The best order of 7 unequal parallel dipoles on a ring

7 classical particles move on a circle of radius 1: 1 of kind A (moment q = 1), 3 of kind B (moment q = 2), 2 of kind C (moment q = 6) and 1 of kind D (moment q = 9). A pair at chord distance r adds qq′/r³. Find the order in the ground state, and enclose its energy E₀.

Bounds, including the cost of other orders, are rounded outwards (lower ones down, upper ones up), and the closest rival's energy down and its slack up. Percentages come from the printed bounds.

Clusters first. Each pair is best off diametrically opposite, which gives AB 3 × 0.25, AC 2 × 0.75, AD 1 × 1.125, BB 3 × 0.5, BC 6 × 1.5, BD 3 × 2.25, CC 1 × 4.5, CD 2 × 6.75. So E₀ ≥ 38.625. The sum of a triple's three such pair energies has the minimum (certified as below) ABB 1.503 (×3), ABC 3.503 (×6), ABD 4.909 (×3), ACC 7.991 (×1), ACD 11.163 (×2), BBB 2.309 (×1), BBC 5.142 (×6), BBD 7.112 (×3), BCC 10.881 (×3), BCD 14.856 (×6), CCD 27.509 (×1). Each pair lies in 5 triples, and dividing the total by 5 gives E₀ ≥ 54.87. The 35 clusters of 4, divided by 10, give 74.00. The 21 clusters of 5, divided by 10, give 97.02.

In a fixed cyclic order a pair's angle θ stays between 0 and 2π, and with r = 2 sin(θ/2) its energy has a second derivative of at least (3/32)qq′. Under shifts δ with Σqδ = 0, the pairs' Taylor terms ½ × (3/32)qq′(δ − δ′)² add up to (21/16)Σqδ², as Σq = 28. So trial angles with net torques G (per radian) bound their whole order by E ≥ E_trial − Σ (4/21)G²/q. Take ACBCBBD at 0, 47.5, 101, 154.5, 207.5, 248.7, 307.5 degrees. For each later particle, a row gives the distance, the pair energy and the torque on that particle, each calculated from the angles.
A₁ | 0.805, 11.4806, 39.138 | 1.543, 0.5442, 0.673 | 1.951, 0.8083, 0.274 | 1.943, 0.2728, −0.1 | 1.651, 0.4442, −0.455 | 0.885, 13.0027, −39.55
C₂ | 0.9, 16.4501, 48.955 | 1.608, 8.6632, 9.616 | 1.97, 1.5705, 0.415 | 1.966, 1.5795, −0.443 | 1.532, 15.0156, −18.899
B₃ | 0.9, 16.4501, 48.955 | 1.603, 0.972, 1.089 | 1.921, 0.5642, 0.245 | 1.947, 2.4397, −0.862
C₄ | 0.892, 16.8853, 50.8 | 1.465, 3.8159, 5.319 | 1.945, 7.3419, 2.644
B₅ | 0.704, 11.4796, 45.812 | 1.532, 5.0052, 6.3
B₆ | 0.982, 19.0193, 50.631
particle | G | slack
A₁ | 0.02 | 7.6×10⁻⁵
C₂ | −0.506 | 0.0081
B₃ | 0.201 | 0.0038
C₄ | 0.082 | 0.00021
B₅ | 0.092 | 0.00081
B₆ | −0.153 | 0.0022
D₇ | 0.264 | 0.0015
The rows' pair energies sum to 26.5528 + 43.2789 + 20.426 + 28.0431 + 16.4848 + 19.0193. The minimum for ACBCBBD is therefore in [153.788, 153.805].

trial for ACBCBBD | lower | upper | gap/E₀
equal spacing | −421 | 160 | 378%
equilibrium rounded to 5° | 113 | 155 | 27%
equilibrium rounded to 1° | 152.7 | 153.9 | 0.78%
equilibrium rounded to 0.1° | 153.788 | 153.805 | 0.011%
Measured from the final upper bound, the cluster bounds leave 75%, 64%, 52% and 37%.

The closest rival, ACBBDBC, taken at 0, 46.7, 99.7, 140.9, 199.7, 259.3, 313.2, has the torques −0.233, 0.268, 0.027, −0.199, −0.093, −0.106, 0.335, so it can't go below its energy less its slack, 154.007 − 0.022 = 153.985. Certifying all 30 orders (up to rotation and reflection) at their equilibria, in interval arithmetic, took 0.06 s. The table has the lowest 14 and the highest two.
rank | order | spacings, each to the nearest degree | E, at least
1 | ACBCBBD | 47, 54, 54, 53, 41, 59, 52 | 153.8044
2 | ACBBDBC | 47, 53, 41, 59, 60, 54, 47 | 154.007
3 | ACBBCBD | 47, 53, 41, 53, 54, 60, 52 | 154.095
4 | ABCBCBD | 36, 53, 53, 54, 54, 60, 51 | 154.175
5 | ABDBCBC | 35, 59, 60, 54, 53, 53, 46 | 154.560
6 | ABCBDBC | 35, 53, 54, 60, 60, 54, 46 | 154.88
7 | ABCCBBD | 35, 53, 68, 53, 41, 59, 51 | 155.71
8 | ACCBBBD | 47, 68, 53, 40, 41, 58, 52 | 156.01
9 | ABDBBCC | 35, 58, 59, 41, 53, 68, 46 | 156.06
10 | ABBCCBD | 35, 40, 53, 68, 54, 59, 51 | 156.38
11 | ABBDBCC | 35, 40, 58, 59, 54, 68, 45 | 156.81
12 | ABCBBCD | 35, 53, 53, 41, 53, 75, 51 | 156.98
13 | ACBBBDC | 47, 52, 40, 41, 58, 75, 47 | 157.20
14 | ACBBBCD | 47, 52, 40, 40, 53, 75, 52 | 157.34
29 | ABBBCDC | 34, 40, 40, 52, 75, 75, 45 | 161.68
30 | ABBCDCB | 34, 40, 52, 75, 75, 52, 34 | 162.77
The first equilibrium's energy is at most 153.8045. So 153.8044 ≤ E₀ ≤ 153.8045, and the ground state is ACBCBBD. Any inequivalent order costs at least 0.20 more, about 0.13% of E₀.